Delsarte–Yudin bounds for 37 axes on ℝP² with the double-Gaussian potential exp(−2.5r²) − 0.25 exp(−0.625r²)

N = 37 undirected axes in ℝ³ act as classical particles. Two at an angle θ have the distance r = sin θ. The energy E sums exp(−2.5r²) − 0.25 exp(−0.625r²) over all 666 pairs, and E₀ is its minimum. Particles may coincide.

Bounds, including those on the energy's second difference in N, are rounded outwards (lower ones down, upper ones up). Gaps and the slack on the trial come from the printed bounds, and shares of the slack are rounded so that they add up.

Write exp(−2.5r²) − 0.25 exp(−0.625r²) as f(t), with t = cos²θ. The zonal polynomials of ℝP² are P₁ = (3t − 1)/2, P₂ = (35t² − 30t + 3)/8, P₃ = (231t³ − 315t² + 105t − 5)/16, P₄ = (6435t⁴ − 12012t³ + 6930t² − 1260t + 35)/128, P₅ = (46189t⁵ − 109395t⁴ + 90090t³ − 30030t² + 3465t − 63)/256, … By the addition theorem, each structure factor S_k = 1 + (2/37) Σ_pairs P_k(t) is a sum of squares. For h = Σ c_k P_k,
E = 684.5 c₀ − 18.5 h(1) + Σ_pairs (f − h) + 18.5 Σ_(k≥1) c_k S_k,
so E₀ ≥ 684.5 c₀ − 18.5 h(1) if h ≤ f and c₁, c₂, … ≥ 0. Numerically f = 0.0885 + 0.401 P₁ + 0.198 P₂ + 0.0516 P₃ + 0.00933 P₄ + 0.00130 P₅ + 0.000148 P₆ + (1.43×10⁻⁵) P₇ + (1.19×10⁻⁶) P₈ + … No coefficient with 1 ≤ k ≤ 20 is below −10⁻⁵.

Linear programs find h, and interval arithmetic proves h ≤ f. The dual optimum (uncertified) gives a particle w partners at each contact point t, and its first negative S_k shows the least degree worth trying next.
degree | t (w) with w ≥ 0.01 | f(t) | lower bound | next S_k ≤ −0.002 (k ≤ 30) | seconds
1 | 0.315 (36) | 0.017 | 11.5 | S₂ = −12 | 0.03
2 | 0 (15.9), 0.565 (20.1) | −0.052, 0.147 | 39.09 | S₃ = −9.7 | 0.04
3 | 0.108 (23.3), 0.694 (12.7) | −0.036, 0.259 | 45.59 | S₄ = −7.7 | 0.07
4 | 0 (10.1), 0.266 (17), 0.763 (8.9) | −0.052, 0.002, 0.337 | 46.580 | S₅ = −5.8 | 0.04
5 | 0.05 (16.3), 0.39 (12.8), 0.799 (6.9) | −0.045, 0.047, 0.385 | 46.68768 | S₆ = −3.7 | 0.05
7 | 0.01 (8.6), 0.154 (11.7), 0.473 (9.7), 0.815 (5.9) | −0.05, −0.027, 0.088, 0.407 | 46.695499 | S₁₀ = −3.3 | 0.07
10 | 0 (6.3), 0.097 (8.7), 0.21 (5.8), 0.48 (9.3), 0.815 (5.9) | −0.052, −0.038, −0.014, 0.092, 0.407 | 46.695525 | S₁₁ = −2.1 | 0.08
14 | 0 (5.6), 0.052 (4.1), 0.152 (9.8), 0.401 (5.1), 0.519 (5.5), 0.817 (5.8) | −0.052, −0.045, −0.027, 0.052, 0.115, 0.41 | 46.695589 | S₁₅ = −0.80 | 0.1
30 | 0.001 (5.8), …, 0.38 (2.2), 0.429 (3.6), 0.525 (4.9), 0.817 (5.8) | −0.052, …, 0.043, 0.065, 0.119, 0.41 | 46.695590 | – | 0.2

The best of 291 descents has, numerically, the point group C2h, 22 kinds of site and the Delaunay coordinations 5 (×6), 6 (×31), with t from 2×10⁻⁷ to 0.872. Its S_k start 6×10⁻⁹, 4×10⁻⁷, 4.4×10⁻⁶, 8.7×10⁻⁵, 0.0057, 0.064, 1.7, 3.7. Its verified energy gives 46.695590 ≤ E₀ ≤ 46.696211. Random positions average 58.93, so the correlation energy (the amount that the upper bound saves) is 12.23. Relative to the correlation energy, the gap is 288% at degree 1, 62% at 2, 9.0% at 3, 0.95% at 4, 0.070% at 5, 0.0058% at 7, 0.0056% at 10, 0.0051% at 14 and 0.0051% at 30.

A short certificate is exactly
h = 0.088484 + 0.40116 P₁ + 0.19793 P₂ + 0.0516 P₃ + 0.00932 P₄ + 0.00129 P₅ + 0.00014 P₆ + 0.00001 P₇,
with h ≤ f proved on 10 subintervals. It has h(1) = 0.749934 against f(1) = 0.75, so E₀ ≥ 46.69351. Its slack on the trial is 0.00270. From unrounded values, the S_k supply 23.8% of that, including S₅ (5.0%), S₆ (6.2%) and S₇ (11.8%). The table shares out the rest, assigning the trial's pairs to the nearest local minimum of f − h.
t | P₁, P₂, P₃, P₄, P₅, P₆, P₇ | f | h | pairs | share of slack
0.376 | 0.064, −0.416, 0.139, 0.243, −0.219, −0.1, 0.233 | 0.040872 | 0.040871 | 545 | 71.5%
0.841 | 0.762, 0.316, −0.13, −0.384, −0.365, −0.137, 0.138 | 0.445647 | 0.445647 | 121 | 4.7%

The same h gives E₀ ≥ 0.044242N² − 0.374967N for every N.
N | lower | upper
35 | 41.07260 | 41.07519
36 | 43.83882 | 43.84165
37 | 46.69351 | 46.696211
38 | 49.63670 | 49.63958
39 | 52.66836 | 52.67109
With the best bounds for 37, this puts E₀(38) − 2E₀(37) + E₀(36) between 0.0830 and 0.0901.